Ground-state bootstrap of two coupled Kerr oscillators with one- and three-photon driving

Bosonic modes a and b have, with no cut-off on the number of quanta,
  H = a†²a² − 0.5(a†³ + a³) + 2b†²b² − 2b†b − 0.25(b† + b) − (a†²b + b†a²).
Bound its lowest eigenvalue E₀ on both sides.

Bounds, including derived ones, are rounded outwards (lower ones down, upper ones up). Widths and growth factors come from the printed numbers.

Means are taken in a ground state, averaged over complex conjugation, so they are real. The equations of motion are
  [a, H] = 2a†a² − 1.5a†² − 2a†b
  [b, H] = 4b†b² − a² − 2b − 0.25
Stationarity, ⟨[O, H]⟩ = 0, gives
  O = a: 2⟨a†a²⟩ − 1.5⟨a²⟩ − 2⟨b†a⟩ = 0
  O = b: 4⟨b†b²⟩ − ⟨a²⟩ − 2⟨b⟩ − 0.25 = 0
  O = a²: 4⟨a†a³⟩ − 3⟨a†a²⟩ − 4⟨a†ab⟩ + 2⟨a²⟩ − 3⟨a⟩ − 2⟨b⟩ = 0
  O = a†b: −2⟨a†b†a²⟩ + 4⟨b†²ab⟩ − ⟨a†a²⟩ + 1.5⟨a²b⟩ + 2⟨b†ab⟩ − 2⟨b†a⟩ − 0.25⟨a⟩ = 0
  O = ab: 2⟨a†a²b⟩ + 4⟨b†ab²⟩ − ⟨a³⟩ − 1.5⟨b†a²⟩ − 2⟨b†²a⟩ − 2⟨ab⟩ − 0.25⟨a⟩ = 0
No operator lowers the ground energy, so ⟨O†[H, O]⟩ ≥ 0:
  O = a: −2⟨a†²a²⟩ + 1.5⟨a³⟩ + 2⟨b†a²⟩ ≥ 0
  O = a†: 2⟨a†²a²⟩ − 1.5⟨a³⟩ − 2⟨b†a²⟩ + 4⟨a†a⟩ ≥ 0
  O = b: −4⟨b†²b²⟩ + ⟨b†a²⟩ + 2⟨b†b⟩ + 0.25⟨b⟩ ≥ 0
  O = b†: 4⟨b†²b²⟩ − ⟨b†a²⟩ + 6⟨b†b⟩ − 0.25⟨b⟩ − 2 ≥ 0
  O = a†a: 4.5⟨a³⟩ + 4⟨b†a²⟩ ≥ 0
  O = a†b: 2⟨a†²b†a²b⟩ − 4⟨a†b†²ab²⟩ + ⟨a†b†a³⟩ − 1.5⟨b†a³b⟩ − 2⟨b†²a²b⟩ + 6⟨a†b†ab⟩ − 4⟨b†²b²⟩ + ⟨b†a²⟩ + 0.25⟨a†ab⟩ + 2⟨b†b⟩ + 0.25⟨b⟩ ≥ 0

For a short certificate, H equals −6.6 + v†Gv, where the positive pivots of G's Gaussian elimination show that it is a sum of squares:
  v = (a², b†b, a†a, b, a, b†, a†, 1), G = [0.874, 0, 0, −1, −0.0028, 0, −0.5, −0.003; 0, 2, 0, 0.227, 0.157, −0.227, −0.157, −3.04; 0, 0, 0.126, 0.011, 0.0109, −0.011, −0.0081, −0.388; −1, 0.227, 0.011, 2.0214, −0.0024, 0, 0.044, −0.4; −0.0028, 0.157, 0.0109, −0.0024, 0.039, −0.044, 0.003, −0.271; 0, −0.227, −0.011, 0, −0.044, 0.0586, 0.0024, 0.377; −0.5, −0.157, −0.0081, 0.044, 0.003, 0.0024, 0.611, 0.2791; −0.003, −3.04, −0.388, −0.4, −0.271, 0.377, 0.2791, 5.9304], pivots ≈ 0.87, 2.0, 0.13, 0.85, 0.025, 0.0071, 0.0068, 0.11
So E₀ ≥ −6.6.

By themselves, squares O†O with O above degree 2 add nothing, since their leading terms can't cancel. They count in the rows that impose both ⟨O†O⟩ ≥ 0 and ⟨O†[H, O]⟩ ≥ 0. The table has the least and greatest ⟨H⟩ that the constraints allow, for all O up to a degree, from exactly checked semidefinite duals. The width between them is relative to 1.24, the best upper bound's gain over the best coherent state, whose energy is about −3.346.

constraints | free moments | lower | upper | width | seconds
squares only | 37 | −5.10 | none | — | 0.05
both, degree 2 | 58 | −5.10 | −0.53 | 3.7 | 0.1
both, degree 3 | 131 | −4.627 | −2.75 | 1.5 | 2
both, degree 4 | 243 | −4.584401 | −3.89 | 0.56 | 24

A trial state with 30 oscillator states a mode gives E₀ ≤ −4.584380. With constraints left out at degree 3, each bound's distance from the opposite end of the best interval, [−4.584401, −4.584380], grows by the factor in brackets:

restriction | lower | upper
O above degree 2 only annihilates | −5.08 (×12) | −0.69 (×2.1)
O above degree 2 has at most one creation operator | −4.77 (×4.4) | −0.80 (×2.1)
no O above degree 2 mixes modes | −4.91 (×7.6) | −1.88 (×1.5)
⟨O†[H, O]⟩ ≥ 0 only to degree 2, stationarity kept | −4.637 (×1.2) | −0.84 (×2.0)
⟨O†O⟩ only to degree 2 | −5.10 (×12) | −1.70 (×1.6)

With ⟨H⟩ at most the trial state's energy, the constraints bound other means, beside uncertified values.

mean of | certified at degree 3 | an optimum with squares only
a†a | [1.93, 2.15] | 2.57
b†b | [1.31, 1.45] | 1.44
a†²a² | [4.08, 4.81] | 5.10
a† + a | [1.5, 2.9] | 1.01
a†² + a² | [2.4, 4.3] | 1.50
a†b + b†a | [1.5, 3.1] | 0.90
a†b† + ab | [2.51, 2.86] | 3.11
a†b†ab | [2.48, 2.86] | 3.88

The best coherent state, rounded to a = 1.5 and b = 1, gives E₀ ≤ −3.312. The ratio ⟨a†²a²⟩/⟨a†a⟩² is in [0.88, 1.30], which doesn't decide between bunching and antibunching.